A particle in a convex pentagon

The vertices are A(0, 0), B(4, 1), C(5, 2), D(1, 4) and E(0, 3). Bound the lowest eigenvalue λ of the continuum −∇² with hard walls.

Bounds are rounded outwards (lower ones down, upper ones up), and mean energies are rounded up. Gaps and errors come from the printed bounds.

Each side has a linear function d that vanishes on it, and a point's distance from it is d/|∇d|.

side | function | length | value at (2, 2) | length/distance
AB | d₁ = 4y − x | √17 | 6 | 17/6
BC | d₂ = y + 3 − x | √2 | 3 | 2/3
CD | d₃ = 9 − x − 2y | 2√5 | 3 | 10/3
DE | d₄ = x + 3 − y | √2 | 3 | 2/3
EA | d₅ = x | 3 | 2 | 3/2

The area is S = 12, the perimeter P = 14.4237, and the last column adds up to Q = 9.0000. As d₁ + 2d₃ + 3d₅ = 18, the inradius is R ≤ 18/(√17 + 2√5 + 3) ≤ 1.553. With j = 2.4048255… the first zero of J₀, the classical inequalities for convex regions give:

name | inequality | bound
Hersch | λ ≥ (π/2R)² | 1.023
Makai | λ ≥ (πP/4S)² | 0.8911
Faber–Krahn | λ ≥ πj²/S | 1.514
Pólya–Szegő | λ ≤ j²Q/2S | 2.169
Pólya | λ ≤ (πP/2S)² | 3.565

Next, |∇ψ|² = (1/20)(∂xψ − 3∂yψ)² + (5/12)(∂xψ + ∂yψ)² + (2/15)(2∂xψ − ∂yψ)². The longest chords in these directions are (15/13)×(1, −3) (between D and (28/13, 7/13)), 3×(1, 1) (between A and (3, 3)) and 2×(2, −1) (between E and B). On a chord t×v, the squared derivative along v costs at least π²/t², so λ ≥ π²(169/4500 + 5/108 + 1/30) ≥ 1.156.

Barta's bound is the infimum of −∇²φ/φ for a positive φ. With φ = d₁ d₃^0.9 d₄^0.1 d₅^0.9 that ratio is

0.45/d₃² + 0.18/d₄² + 0.09/d₅² + 12.6/(d₁d₃) + 1/(d₁d₄) + 1.8/(d₁d₅) − 0.18/(d₃d₄) + 1.62/(d₃d₅) − 0.18/(d₄d₅).

Exact Bernstein coefficients on 14 triangles show it to be at least 1.14. At (1.5, 2), where d = (6.5, 3.5, 3.5, 2.5, 1.5), it is 1.146. This bound is below Faber–Krahn's.

Crouzeix–Raviart elements prove λ₂ ≥ 3.73, so Temple's bound is mean − variance/(3.73 − mean). The trial states are d₁d₂d₃d₄d₅ times a polynomial. The mean energy and variance below belong to the polynomial that is best for Temple, and Rayleigh's upper bound has its own.

degree | terms | mean | variance | Temple | Rayleigh | gap/Rayleigh | time
0 | 1 | 1.921 | 1.272 | 1.217 | 1.921 | 37% | 6 ms
1 | 3 | 1.884 | 0.650 | 1.531 | 1.867 | 18% | 8 ms
2 | 6 | 1.830 | 0.3993 | 1.619 | 1.823 | 11% | 10 ms
4 | 15 | 1.8388 | 0.257 | 1.702 | 1.816 | 6.3% | 20 ms
6 | 28 | 1.834 | 0.197 | 1.730 | 1.814 | 4.6% | 30 ms
8 | 45 | 1.831 | 0.164 | 1.744 | 1.81320 | 3.8% | 40 ms

Lehmann–Goerisch with 616 quintic finite-element functions gives 1.812639 ≤ λ ≤ 1.812641. Measured from the latter, Temple's error at degree 8 is about 120 times Rayleigh's. At B, with 149.0°, ψ grows as r^1.21, but these polynomials as r².